Three bosons on a ring with two barriers

Three bosons (ħ = m = 1) move in the continuum on a ring of circumference 6, with −3 ≤ x ≤ 3, in the potential v(x) = 0.5χ[−1.25, −0.75] + χ[0.5, 1.5], where χ is 1 on its interval and 0 elsewhere. They have the Rydberg-dressed repulsion w(r) = 2/[1 + r⁶] along the chord r = (6/π)|sin(πΔx/6)|. E is the lowest level without flux. What does a flux Φ of half a quantum do?

Bounds, including those on w and one-particle levels, are rounded outwards (lower ones down, upper ones up). Tabulated gaps come from the printed numbers.

The lowest one-particle levels are:
Φ | orbital | free wavenumber | energy to first order in v | certified at least
0 | 1 | 0 | 0 + 0.208 | 0.138
0 | 2, 3 | ±(1/3)π | 0.548 + 0.208 ± 0.123 | 0.638, 0.855
0 | 4, 5 | ±(2/3)π | 2.193 + 0.208 ± 0.060 | 2.333, 2.506
½ | 1, 2 | ±(1/6)π | 0.137 + 0.208 ± 0.143 | 0.191, 0.417
Dropping w gives E ≥ 3 × 0.138 = 0.414, and w ≥ w(6/π) ≥ 0.040 for each of three pairs raises that to 0.534.

A preliminary trial state gives E ≤ 2.11. Bazley's inequality w ≥ P[P(w + c)⁻¹P]⁻¹P − c holds for any projection P and shift c > 0. If P keeps the orbital products with energy under the cutoff 2.11 + 3c, all others stay at or above 2.11, and a finite matrix gives the bound. Projected singly, the pairs in the orbitals (1,1,1), even or odd under exchange, would trade means for harmonic means:
pair | number | ⟨w⟩ | 1/⟨1/(w + 0.05)⟩ − 0.05
(1,1) even | 3 | 0.897 | 0.212
First order is about 0.414 + 3 × 0.897 ≈ 3.105. The cutoff 2.26 keeps eight states and gives 1.763. The best trial state's main configurations in the first eight orbitals have these uncertified weights.
orbitals | energy | in that matrix's lowest state | in the best trial state
(1,1,1) | 3 × 0.138 = 0.414 | 0.5946 | 0.6232
(1,1,3) | 2 × 0.138 + 0.855 = 1.131 | 0.1068 | 0.1223
(1,2,2) | 0.138 + 2 × 0.638 = 1.414 | 0.1737 | 0.1099
(1,1,2) | 2 × 0.138 + 0.638 = 0.914 | 0.0727 | 0.0561
(1,3,3) | 0.138 + 2 × 0.855 = 1.848 | 0.0478 | 0.0373
(2,3,4) | 0.638 + 0.855 + 2.333 = 3.826 | left out | 0.0127
(3,3,3) | 3 × 0.855 = 2.565 | left out | 0.0098
all others | – | 0.0044 | 0.0287

Rayleigh–Ritz gives upper bounds, and gaps are relative to w's effect, 1.69.
c | cutoff | states | lower | upper | gap | time
0.05 | 2.26 | 8 | 1.76 | 2.25 | 29% | 50 ms
0.7 | 4.21 | 21 | 2.064 | 2.146 | 4.9% | 50 ms
2 | 8.11 | 52 | 2.096 | 2.109 | 0.77% | 50 ms
5 | 17.11 | 155 | 2.1036 | 2.1069 | 0.20% | 70 ms
10 | 32.11 | 375 | 2.10574 | 2.10585 | 0.0065% | 0.19 s
20 | 62.11 | 952 | 2.105794 | 2.105832 | 0.0022% | 1.1 s
At the fixed cutoff 32.11, c = 0.5 gives 2.105208, c = 5 gives 2.105677, c = 10 gives 2.105741 and c = 11 gives only the omitted states' 32.11 − 3 × 11 = −0.89. Altogether 2.105794 ≤ E ≤ 2.105832. Even without w, the enclosures of the orbital energies would leave a gap of 1.6×10⁻⁵.

The same method encloses the other state.
state | bound without w | main orbitals and weight | lower | upper | minus E
lowest level at Φ = ½ | 0.573 | (1,2,2), 27% | 2.388628 | 2.388662 | [0.282796, 0.282868]
The flux raises the ground state by between 0.282796 and 0.282868.

Other repulsions give:
w | ground state at Φ = 0 | at Φ = ½ | shift
0.2/[1 + r⁶] | [0.66422, 0.66425] | [0.87904, 0.87906] | [0.21479, 0.21484]
0.5/[1 + r⁶] | [0.97645, 0.97649] | [1.24337, 1.24340] | [0.26688, 0.26695]
1/[1 + r⁶] | [1.40690, 1.40694] | [1.69681, 1.69685] | [0.28987, 0.28995]
3/[1 + r⁶] | [2.67939, 2.67951] | [2.94495, 2.94508] | [0.26544, 0.26569]